An image state above a dielectric film

A film of thickness d = 50 and permittivity 1.5 lies on a metal, so v = 0.05/z + 0.24Σ (−0.2)ⁿ⁻¹/(z + 50n) over n ≥ 1. In atomic units H = −½ d²/dz² + V on the continuum z > 0, with a hard wall at 0 and V = −v. Enclose E, the lowest level.

Bounds are rounded outwards (lower ones down, upper ones up), and coefficients so as to raise the parabola. Gaps and percentages come from the printed numbers.

Near 0, v ≈ 0.05/z + 0.004376, and far out v ≈ 0.25/z − (25/3)/z². Since V ≥ −0.25/z, the Coulomb level with no nodes, n = 1, gives E ≥ −0.25²/(2·1²) = −1/32. V is concave in z², so it lies below the parabola −0.00581 + 0.000001643z² that touches at z = 29. Its frequency is ω = √0.000003286, so E ≤ −0.00581 + 1.5ω ≤ −0.00309.

The positive function ψ = z (z + 41)^(1.64) exp(−0.09z) has
  Hψ/ψ = V − 0.00405 + 0.05/z + 0.1876/(z + 41) − 0.5248/(z + 41)².
Interval arithmetic shows that this exceeds −0.00421 everywhere, so by Barta's theorem E does too.
Some values, each from the unrounded v:
z | z·v | V | parabola | Hψ/ψ
0.7 | 0.0530 | −0.0757 | −0.00581 | −0.00417
2 | 0.0584 | −0.0292 | −0.00580 | −0.00417
6 | 0.0733 | −0.0122 | −0.00575 | −0.00418
10 | 0.0862 | −0.00862 | −0.00565 | −0.00419
20 | 0.112 | −0.00558 | −0.00515 | −0.00419
30 | 0.130 | −0.00434 | −0.00433 | −0.00419
60 | 0.165 | −0.00275 | 1.05e-4 | −0.00417
100 | 0.189 | −0.00189 | 0.0106 | −0.00414

Temple's E ≥ ⟨H⟩ − variance/(ρ − ⟨H⟩) needs a floor ρ under all but one level. Counting nodes in a staircase below V gives ρ = −0.00205. The trial φ = z (1 + 0.031z)exp(−0.081z) has Hφ = z (0.0001915 − 0.0001016955z)exp(−0.081z) + (V + 0.05/z)φ, so ⟨H⟩ ≈ 0.0019387 − 0.0061253 = −0.0041866, the first term being kinetic, with variance 4.08e-9. Subtracting 4.08e-9/0.00214 gives E ≥ −0.004189.

Lehmann's and Ritz's bounds from z (1 + (α − 0.05)z)exp(−αz), with a geometric sequence of α chosen afresh in each row. The moments (uncertified) are Ritz's, and the variance is that of the mixture with the highest Temple bound. Gaps are relative to the binding at the best upper bound.
functions | first α | ratio | ⟨z⟩ | ⟨v⟩ | variance | lower | upper | gap/binding | seconds, given the α
1 | 0.081 | – | 23.4 | 0.00613 | 4.1e-9 | −0.0041886 | −0.0041866 | 4.8e-4 | 0.009
2 | 0.089 | 1.2 | 22.7 | 0.00622 | 2.6e-10 | −0.004188343 | −0.004188279 | 1.5e-5 | 0.009
3 | 0.089 | 1.2 | 22.7 | 0.00621 | 2.1e-11 | −0.0041883156 | −0.0041883128 | 6.7e-7 | 0.02

So −0.0041883156 ≤ E ≤ −0.0041883128. Half of the variance comes from z < 45 with one function, and from z < 52 with 3. Relative to the binding energy, the earlier lower bounds fall short of the best upper one by 646% (Coulomb) and 0.52% (Barta). The state is bound by about 114 meV, 1.2 nm above the wall on average.

Some low levels:
level | parabola | lower | upper
1 | −0.00309 | −0.0041884 | −0.0041883
2 | −0.001295 | −0.0020211 | −0.0020210
3 | −0.000709 | −0.0012492 | −0.0012491
4 | −0.000439 | −0.0008580 | −0.0008578
The first two levels' upper bounds give binding energies in the ratio 2.1, against 4 for 1/z.